Closing an energy window from both sides: 6 electrons in 6 orbitals of the cation [CH+]=C(C)N with its C1–C2–N–H9 dihedral at 30°

The cation C₃H₆N⁺ (SMILES [CH+]=C(C)N, with its heavy atoms numbered from the left), turned about its C2–N bond so that the dihedral C1–C2–N–H9 is 30° (from 180°). Bond lengths in Å: C1–C2 1.27; C2–N 1.30. We keep 6 electrons in 6 localized RHF/6-31G orbitals, and freeze the other 24. Filled in the mean field: 1 = σ(C2–N), 2 = p(N), 3 = π(C1–C2). Empty: 4 = π*(C1–C2), 5 = p(C1) + sp(C3), 6 = σ*(C2–N).

H = Σ h_pq E_pq + ½ Σ (pq|rs)(E_pq E_rs − δ_qr E_ps), where E_pq = a_p†a_q + b_p†b_q, and a and b annihilate up and down electrons. Our bounds are for this finite model, defined by these rounded integrals, with h_pq = h_qp, (pq|rs) = (qp|rs) = (rs|pq) and all others zero. Repulsion integrals under 5 were replaced by their mean field. All energies are in millihartree.
h11 = −3792, h22 = −2849, h33 = −2331, h44 = −2297, h55 = −1856, h66 = −2507, h12 = 2, h13 = 2, h15 = 57, h16 = 118, h23 = −161, h24 = −84, h25 = 9, h34 = 327, h45 = −8, h46 = 9, h56 = −77
(11|11) = 795, (11|22) = 558, (11|33) = 342, (11|44) = 465, (11|55) = 283, (11|66) = 735, (22|22) = 601, (22|33) = 261, (22|44) = 360, (22|55) = 225, (22|66) = 556, (33|33) = 485, (33|44) = 452, (33|55) = 459, (33|66) = 349, (44|44) = 496, (44|55) = 408, (44|66) = 474, (55|55) = 578, (55|66) = 292, (66|66) = 732
(12|12) = 57, (13|13) = 12, (14|14) = 26, (15|15) = 6, (16|16) = 171, (23|23) = 11, (24|24) = 60, (26|26) = 30, (34|34) = 123, (35|35) = 19, (36|36) = 12, (45|45) = 14, (46|46) = 37, (56|56) = 5
(11|15) = −33, (11|16) = −36, (11|23) = 39, (11|24) = 31, (11|25) = −6, (11|34) = −121, (11|56) = −15, (22|15) = −17, (22|16) = −111, (22|23) = 13, (22|24) = 101, (22|25) = −12, (22|34) = −69, (33|15) = 5, (33|16) = 64, (33|24) = −61, (33|25) = 7, (33|34) = 31, (33|56) = −6, (44|15) = −5, (44|16) = 63, (44|23) = 19, (44|24) = −40, (44|34) = −46, (44|56) = −9, (55|15) = 16, (55|16) = 49, (55|23) = −15, (55|24) = −55, (55|25) = 10, (55|34) = 79, (66|15) = −28, (66|16) = −41, (66|23) = 35, (66|24) = 38, (66|25) = −6, (66|34) = −121, (66|56) = −14
(12|13) = 14, (12|14) = −8, (12|26) = −25, (12|36) = 12, (12|46) = −32, (13|14) = −16, (13|36) = 11, (13|46) = −19, (14|26) = −15, (14|36) = −16, (14|46) = 23, (15|34) = 11, (16|23) = 15, (16|24) = −75, (16|25) = 7, (16|34) = −31, (16|56) = −8, (23|24) = −6, (23|34) = −34, (24|25) = −6, (35|45) = 13, (36|46) = −19

We want a narrow window on the energy E of the lowest singlet. Is the lower bound or the trial state more at fault? The variational 2-RDM (two-electron reduced density matrix) lower bound, or bootstrap, is a semidefinite program. Its unknowns are the one- and two-body moments (expectation values), and it minimizes ⟨H⟩ under conditions that the true state meets. The moments that it finds, the minimizer, need not be those of any state. They can be taken real, and averaged over spin rotations. We start with the sum rules ⟨N⟩ = 6, ⟨E_pq N⟩ = 6⟨E_pq⟩ and ⟨S²⟩ = 0, and with ⟨O†O⟩ ≥ 0 for every O that removes two electrons (the P condition), adds two (Q) or moves one (G). At each step we try further conditions, going on to larger ones, up to a limit, if none gains much. We shortlist them by their results, and from that list keep the cheapest that gains at least nine tenths as much as the best. We then try some larger trial states, and take the smallest that would gain more than that condition did. As if full CI were out of reach, we allow at most 148 coefficients.

For orbital 1, say, n1 = E11, m1 = 2 − n1, S1 is its spin, and z1, s1 and d1 project on zero, single and double occupation. A configuration lists the number of electrons in each orbital. The upper bound comes from a cheap configuration-interaction (CI) trial state, here CI in the configurations 222000, 220200, 022002, 112101 and 202200, at −11618.256. Its main configurations, with their weights rounded down, are 222000 97.1%, 220200 1.8%, 112101 0.41%, 022002 0.38%, 202200 0.16%. We start from the minimizer's likeliest configuration, and add others, now and later, in order of their gains in perturbation theory. Numbers are computed in floating point unless they are called proved. Proved bounds are rounded outwards. Unproved energies and gains can be off by 1 in their last digit, as we round them so that they add up. Working uses the printed numbers, an expectation value given without working uses the unrounded moments, and a 0 may be a small number rounded.

Step 1. P, Q and G give −11627.563, which leaves a gap of 9.307. We show a few of the moments, rounded, in units of 10⁻⁴. We mostly pick ones that differ a lot from the trial state's, or that a test below depends on.
moment | meaning | trial state | minimizer
d4 | π*(C1–C2) doubly occupied | 205 | 252
n5 | electrons in orbital 5 | 0 | 132
m1n6 | holes in σ(C2–N) times electrons in σ*(C2–N) | 195 | 261
m2n6 | holes in p(N) times electrons in σ*(C2–N) | 41 | 140
S1·S4 | spin correlation of σ(C2–N) and π*(C1–C2) | 8 | 22
S2·S5 | spin correlation of p(N) and orbital 5 | 0 | −69
E61E42 | electrons from σ(C2–N) to σ*(C2–N) and from p(N) to π*(C1–C2) | 1217 | 1467
Against the trial state, the minimizer changes the terms of H that move no electrons by +14.39. Among the others, it saves most on moving two electrons from σ(C2–N) and p(N) to π*(C1–C2) and σ*(C2–N) (−3.99), then two electrons from σ(C2–N) and π(C1–C2) to π*(C1–C2) and σ*(C2–N) (−3.36), then a pair from π(C1–C2) to π*(C1–C2) (−2.23).
With K = n4 + n5 + n6 electrons excited, ⟨K(K − 1)⟩/⟨K⟩ would be 1 for double excitations alone. It is 1.00 in the trial state and 1.78 in the minimizer, whose excitations come in larger bunches.

Erdahl's T1 condition is ⟨O†O + OO†⟩ ≥ 0 for any sum O of products of three annihilators. The three-body terms cancel. T2 is like T1, but for products of a creator followed by two annihilators. The negative eigenvalues of the whole T1 matrix, over spin orbitals, add up to −1103 in those units, with most weight on products of the orbitals 345 (9%), 126 (8%), 346 (8%) and 335 (7%). Those of T2 add up to −5567, led by 3†24 (5%), 4†35 (5%), 2†34 (3%) and 3†34 (3%).

To find the numbered tests, we scan thousands of simple inequalities at the minimizer, and pick a few that it breaks, favouring short ones with a large estimated gain.

(1) An odd number of electrons in σ(C2–N), p(N) and σ*(C2–N) leaves a net spin. With Y = m1 + m2 − n6 − 1 and T = S1 + S2 + S6, Y + 2Tz is odd, so its square is at least 1, and averaging over rotations gives 3Y² + 4T² ≥ 3.
⟨Y²⟩ = ⟨1 − m1 − m2 + 3 n6 + 2 z1 + 2 z2 + 2 d6 + 2 m1m2 − 2 m1n6 − 2 m2n6⟩ = 10000 − 164 − 201 + 3(166) + 2(50) + 2(42) + 2(58) + 2(86) − 2(261) − 2(140) = 9803
⟨T²⟩ = ⟨¾ s1 + ¾ s2 + ¾ s6 + 2 S1·S2 + 2 S1·S6 + 2 S2·S6⟩ = ¾(64) + ¾(117) + ¾(50) + 2(−22) + 2(−40) + 2(19) ≈ 87
⟨3Y² + 4T² − 3⟩ = 3(9803) + 4(87) − 30000 = −243, which is impossible. The trial state gives 0.

(2) The spin of σ(C2–N) can couple to π*(C1–C2) only while that holds one electron, and S1·S4 is −¾ in a singlet and ¼ in a triplet. So S1·S4 ≤ ¼ s4.
⟨¼ s4 − S1·S4⟩ = ¼(38) − 22 = −12.5, which is impossible. The trial state gives 2.4. Mixing in 12.5/14.9 ≈ 84% of the trial state would repair it, so alone it can close at most that much of the gap.

Braces limit O to some orbitals. Three sets in braces give the orbitals for each of O's three factors. We can ask that a few orbitals have a positive reduced density matrix, with only the electron numbers and spins that the other orbitals can complete. Its higher moments are new unknowns, shared with any other condition on those orbitals.
A condition's cost is its number of Lagrange multipliers: one for an equation or inequality, and r(r + 1)/2 for each spin block with r rows, which makes 2034 for P, Q and G. Its least eigenvalue is that of its matrix at the current minimizer, in the moments' units, with a row for each distinct product of operators. Its gain is the rise in the bound when we add it and solve again. A density matrix has a row for each allowed state. Higher moments are chosen to make the least eigenvalue as large as possible, even where kept conditions share them.
To search for good orbitals for a type of condition, we estimate the gains of many choices, solve with up to three of the most promising, and list the best. Other candidates may just take the orbitals of a numbered test. In all we solve with 12 conditions, and list 6.
condition | cost | least eigenvalue | gain
(1) alone | 1 | – | 0.292
(2) alone | 1 | – | 0.148
density matrix of {1,4} | 15 | −6.2 | 0.148
T2 on {4}†{1,2}{4,6} | 46 | −19 | 0.213
density matrix of {1,2,6} | 105 | −1.1 | 0.757
T1 on {2,3,4,5} | 220 | −49 | 1.781
We keep T1 on {2,3,4,5}, and the gap falls to 7.526.

We can also lower the upper bound. The trial state has 6 coefficients, one for each spin-adapted configuration, and we try some with more.
trial state | coefficients | fall in energy
CI with a fixed number of electrons in each group of orbitals (2 in {1,6}, 2 in {2,5}, 2 in {3,4}) | 37 | −8.237
CISD (up to two electrons moved from 222000) | 55 | 3.828
multireference CISD (up to two electrons moved from 222000 or 220200) | 85 | 4.300
multireference CISD (up to two electrons moved from 222000, 220200 or 112101) | 142 | 4.765
We move to CISD (up to two electrons moved from 222000), at −11622.084, and the gap falls to 3.698.

Step 2.
moment | meaning | trial state | minimizer
d6 | σ*(C2–N) doubly occupied | 40 | 56
n5 | electrons in orbital 5 | 16 | 82
m1n6 | holes in σ(C2–N) times electrons in σ*(C2–N) | 203 | 252
S2·S5 | spin correlation of p(N) and orbital 5 | −1 | −36
E61² | a pair from σ(C2–N) to σ*(C2–N) | −1203 | −1302
⟨K(K − 1)⟩/⟨K⟩ is 1.44, against 0.98 in the trial state.

The negative eigenvalues of T1 add up to −581, led by 146 (11%), 136 (7%), 134 (7%) and 346 (6%). Those of T2 add up to −2799, led by 3†16 (3%), 4†16 (3%), 3†34 (3%) and 1†34 (3%).

T2′ extends T2 by letting each of its two squares add its own single annihilators, on any of the same orbitals, to O.
(3) This tests the amplitude for moving two electrons from p(N) and π*(C1–C2) to σ(C2–N) and σ*(C2–N) with the T2′ operators u = E41a6, v = E62a6 and w = m1a2, writing (u,v) for ⟨u†v + vu†⟩.
(u,u) = ⟨n6 + ½ m1n4 − ½ m1n6 − ½ n4n6 − 2 S1·S4⟩ = 156 + ½(121) − ½(252) − ½(114) − 2(15) = 3.5
(v,v) = ⟨n6 − d6 − 2 S2·S6⟩ = 156 − 56 − 2(13) = 74
(w,w) = ⟨m1 + 2 z1⟩ = 154 + 2(49) = 252
(u,v) = ⟨E62E14⟩ = 19
(u,w) = ⟨½ E62E14⟩ = ½(19) = 9.5
(v,w) = ⟨−½ m1n6⟩ = −½(252) = −126
For O = 2u − 2v − w, (O,O) = 4(3.5) + 4(74) + 252 − 8(19) − 4(9.5) + 4(−126) = −132, which is impossible. The trial state gives 90. So alone it can close at most 132/222 ≈ 59% of the gap.

(4) W = S1·S6 − S2·S6 vanishes unless σ*(C2–N) has an unpaired electron. If only orbital 1 has one too, W ≥ −¾, and if only 2 has, W ≥ −¼. If both have, W is 0 in the quartet and ±½√3 in the doublets. So, rounding down, W ≥ −⅞ s6.
⟨⅞ s6 + S1·S6 − S2·S6⟩ = ⅞(44) + (−34) − 13 = −8.5, which is impossible. The trial state gives 6.1. So alone it can close at most 8.5/14.6 ≈ 58% of the gap.

We solve with 15 conditions, and list 7.
condition | cost | least eigenvalue | gain
(3) alone | 1 | – | 0.102
(4) alone | 1 | – | 0.048
(3) with any coefficients | 6 | −16 | 0.105
T2′ on {1,6} | 81 | −1.0 | 0.003
density matrix of {1,2,6} | 105 | −1.1 | 0.351
T2 on {1,2,3,4,6}†{6}{1,2,6} | 380 | −15 | 0.465
T1 on {4,6}{1,2,6}{1,2,3,6} | 396 | −15 | 0.855
We keep T1 on {4,6}{1,2,6}{1,2,3,6}, and the gap falls to 2.843.

trial state | coefficients | fall in energy
the same CI with 020202, 102201 and 002202 added | 58 | 0.702
multireference CISD (up to two electrons moved from 222000 or 220200) | 85 | 0.472
CISDT (up to three electrons moved from 222000) | 120 | 0.511
multireference CISD (up to two electrons moved from 222000, 220200 or 112101) | 142 | 0.937
We move to multireference CISD (up to two electrons moved from 222000, 220200 or 112101), at −11623.021, and the gap falls to 1.906.

Step 3.
moment | meaning | trial state | minimizer
n5 | electrons in orbital 5 | 17 | 63
m3n6 | holes in π(C1–C2) times electrons in σ*(C2–N) | 13 | 101
S2·S5 | spin correlation of p(N) and orbital 5 | −1 | −25
E61² | a pair from σ(C2–N) to σ*(C2–N) | −1241 | −1289
E51E43 | electrons from σ(C2–N) to orbital 5 and from π(C1–C2) to π*(C1–C2) | −255 | −579
Against the trial state, the minimizer changes the terms of H that move no electrons by +3.52. Among the others, it saves most on moving a pair from σ(C2–N) to σ*(C2–N) (−0.82), then two electrons from σ(C2–N) and π(C1–C2) to π*(C1–C2) and orbital 5 (−0.71), then an electron from orbital 5 to σ*(C2–N) (−0.57).
⟨K(K − 1)⟩/⟨K⟩ is 1.36, against 1.00 in the trial state.

The negative eigenvalues of T1 add up to −357, led by 346 (8%), 345 (7%), 126 (7%) and 134 (6%). Those of T2 add up to −1723, led by 3†24 (4%), 4†16 (3%), 1†34 (3%) and 4†14 (3%).

We solve with 20 conditions, and list 9.
condition | cost | least eigenvalue | gain
density matrix of {2,3,4} | 105 | −0.93 | 0.144
density matrices of {1,2,6} and {2,3,4} | 210 | −0.93 | 0.211
T1 on {1,2,5,6} | 220 | −8.0 | 0.172
T2 on {1,2,3,4,6}†{6}{1,2,6} | 380 | −5.1 | 0.052
T2′ on {2,3,4} | 606 | −11 | 0.080
density matrix of {1,3,4,6} | 860 | −0.46 | 0.585
T1 on {1,2,3,4,6} | 875 | −11 | 0.500
density matrices of {1,2,5,6} and {1,3,4,6} | 1720 | −0.46 | 0.896
T2 on {1,2,3,4,6}†{1,6}{1,3,4,6} | 2155 | −13 | 0.476
We keep the density matrices of {1,2,5,6} and {1,3,4,6}, and the gap falls to 1.010.

trial state | coefficients | fall in energy
the same CI with 020022, 201120 and 200022 added | 145 | 0.010
the same CI with 020022, 201120, 200022, 021120, 100221 and 010212 added | 148 | 0.011
The condition gained more, so the trial state stays.

Step 4.
moment | meaning | trial state | minimizer
n5 | electrons in orbital 5 | 17 | 43
m2m3 | holes in p(N) times holes in π(C1–C2) | 8 | 41
S2·S5 | spin correlation of p(N) and orbital 5 | −1 | −14
E51E43 | electrons from σ(C2–N) to orbital 5 and from π(C1–C2) to π*(C1–C2) | −255 | −510
E61E42 | electrons from σ(C2–N) to σ*(C2–N) and from p(N) to π*(C1–C2) | 1301 | 1335
⟨K(K − 1)⟩/⟨K⟩ is 1.16, against 1.00 in the trial state.

The negative eigenvalues of T1 add up to −155, led by 246 (8%), 234 (7%), 135 (6%) and 146 (6%). Those of T2 add up to −755, led by 3†24 (5%), 1†24 (4%), 4†25 (3%) and 2†13 (3%).

We solve with 11 conditions, and list 5.
condition | cost | least eigenvalue | gain
T2 on {2,3,4}†{1,6}{2,3,4} | 837 | −3.7 | 0.098
density matrix of {1,3,4,6} | 860 | 0 | 0.000
T1 on {1,2,3,4,6} | 875 | −6.2 | 0.223
all of T1 | 2695 | −9.0 | 0.523
T2′ on {2,3,4,5} | 2928 | −8.1 | 0.071
The last addition has cut the gain of the density matrix of {1,3,4,6} from 0.585 to 0.000. We keep all of T1, and the gap falls to 0.487.

trial state | coefficients | fall in energy
the same CI with 020022, 201120 and 200022 added | 145 | 0.010
the same CI with 020022, 201120, 200022, 021120, 100221 and 010212 added | 148 | 0.011
The condition gained more, so the trial state stays.

We stop here, at our limit of four steps.

These four additions cost 5031. Leaving out each addition in turn would lose 0.000, 0.000, 0.165 and 0.523. So T1 on {4,6}{1,2,6}{1,2,3,6}, for one, could now be dropped. For comparison, with the last trial state, P, Q and G would leave 0.652 with all of T1 at a cost of 2695, or 0.071 with all of T2′ at a cost of 30201.

For the conditions that we kept, the Lagrange multipliers write H as a constant plus terms with nonnegative expectation values (a sum-of-squares certificate, too long to print). Rounding them and the trial state, checking in exact arithmetic and rounding the result outwards proves −11623.509 ≤ E ≤ −11623.021.
Evaluating the certificate in the trial state shows where the remaining gap is, rounded so as to add up: 0.037 in P, 0.018 in Q, 0.212 in G, 0.061 in the density matrices of {1,2,5,6} and {1,3,4,6} and 0.159 in all of T1. The other conditions have under 0.001 each. Full CI, which is affordable here, gives −11623.033, so 0.012 of the gap is the trial state's own error.